A strict-correlation bound on the ground state of five electrons hopping on 12 sites in a row

A finite lattice model has five spin-polarized electrons, at most one per site. The sites are at A 0, B 1, C 2, D 3, E 4, F 5, G 6, H 7, J 8, K 9, L 10, M 11. The Coulomb pair energy 100/r is rounded to w = 100, 50, 33, 25, 20, 17, 14, 13, 11, 10, 9 at distances r = 1, 2, 3, 4, 5, 6, 7, 8, 9, 10, 11. A trap 5r² around F gives the rounded site energies v = A 125, B 80, C 45, D 20, E 5, F 0, G 5, H 20, J 45, K 80, L 125, M 180. With n_i counting the particles on site i, the Hamiltonian is Ĥ = T + Σ v_i n_i + W, where W is the total repulsion and T hops with amplitude −t = −10 along the bonds AB, BC, CD, DE, EF, FG, GH, HJ, JK, KL, LM. E₀ is its lowest eigenvalue.

Bounds are rounded outwards (lower ones down, upper ones up). Gaps come from the printed numbers.

The pair energies are
    B   C   D   E   F   G   H   J   K   L   M
A 100  50  33  25  20  17  14  13  11  10   9
B     100  50  33  25  20  17  14  13  11  10
C         100  50  33  25  20  17  14  13  11
D             100  50  33  25  20  17  14  13
E                 100  50  33  25  20  17  14
F                     100  50  33  25  20  17
G                         100  50  33  25  20
H                             100  50  33  25
J                                 100  50  33
K                                     100  50
L                                         100

Upper bounds. Without hopping, the best configuration (list of occupied sites) is BDFHK, with repulsion 50 + 25 + 17 + 13 + 50 + 25 + 17 + 50 + 25 + 50 = 322 and site energy 200, so E₀ ≤ 522. A trial vector from diagonalizing 792 states gives E₀ ≤ 493.29, with ⟨n⟩ = A 0.14, B 0.78, C 0.13, D 0.86, E 0.15, F 0.89, G 0.15, H 0.86, J 0.13, K 0.76, L 0.15, M 0.004. Gaps are relative to the 28.71 that hopping gains.

Lower bounds. For any potential u, Ĥ = (T + Σ (v_i + u_i) n_i) + (W − Σ u_i n_i). The first part describes free fermions, and is at least the sum of its lowest filled levels, which are rounded down here. The second is classical, and is at least its minimum over the 792 configurations.
1. Take u = 0. The filled levels sum to −13.26 − 0.49 + 10.14 + 21.47 + 24.06 = 41.92. The classical minimum is 236, at ACFJM (tied with ADGKM). So E₀ ≥ 277.92 (gap 750%).
2. Take u = −v, which leaves bare hopping. The filled levels sum to −19.42 − 17.71 − 14.98 − 11.37 − 7.10 = −70.58. The classical minimum is 322 + 200 = 522, at BDFHK. So E₀ ≥ 451.42 (gap 146%).
3. Take the mean field of the trial occupations, Σ_{j≠i} w_ij ⟨n_j⟩, rounded and shifted: u = (40, 7, 123, 39, 147, 48, 147, 39, 121, 9, 38, 0). The filled levels sum to 45.95 + 57.00 + 57.20 + 84.60 + 86.46 = 331.21. The classical minimum is 322 − 578 = −256, at ACEGJ. So E₀ ≥ 75.21 (gap 1456%).
4. Maximize over u, which is Kohn–Sham theory with the strictly correlated functional, and round: u = (27, 61, 98, 119, 138, 139, 138, 119, 97, 60, 27, 0). The filled levels sum to 121.69 + 124.12 + 127.97 + 132.60 + 136.99 = 643.37. The classical minimum is 322 − 498 = −176, at ACEGJ (tied with BDFHK, CEGJL and CEGJM). So E₀ ≥ 467.37 (gap 90%).

Before u is rounded, mixtures of the free ground states and of the classical minima share one density, A 0.17, B 0.63, C 0.37, D 0.63, E 0.37, F 0.63, G 0.37, H 0.63, J 0.37, K 0.63, L 0.20, M 0.01 (uncertified; rounding makes them total 5.01). The determinant of the filled levels is itself a trial state, with energy at most 510.2. The gap of 25.92 has two sources: the trial vector lies 10.85 above step 4's sum of levels and 15.07 above its classical minimum. Eight of the vector's likeliest configurations are
configuration | repulsion W | Σu | W − Σu above its minimum | probability
BDFHK | 322 | 498 | 0 | 0.418
BDFHL | 295 | 465 | 6 | 0.080
ADFHK | 295 | 464 | 7 | 0.071
BEFHK | 366 | 517 | 25 | 0.039
BDFGK | 366 | 517 | 25 | 0.039
CDFHK | 384 | 535 | 25 | 0.037
BDFHJ | 384 | 535 | 25 | 0.037
BDGHK | 358 | 497 | 37 | 0.021

Changing the hopping, with u optimized anew and each gap relative to that hopping's gain:
t | E₀ ≥, with u = 0 | E₀ ≥, best u | E₀ ≤ | gap
2 | 285.6 | 515.94 | 520.65 | 349%
5 | 283.9 | 498.90 | 513.87 | 184%
10 | 277.9 | 467.37 | 493.29 | 90%
20 | 253.0 | 402.41 | 436.46 | 40%
50 | 103.7 | 201.12 | 239.21 | 13%
200 | −900.8 | −843.63 | −805.56 | 2.9%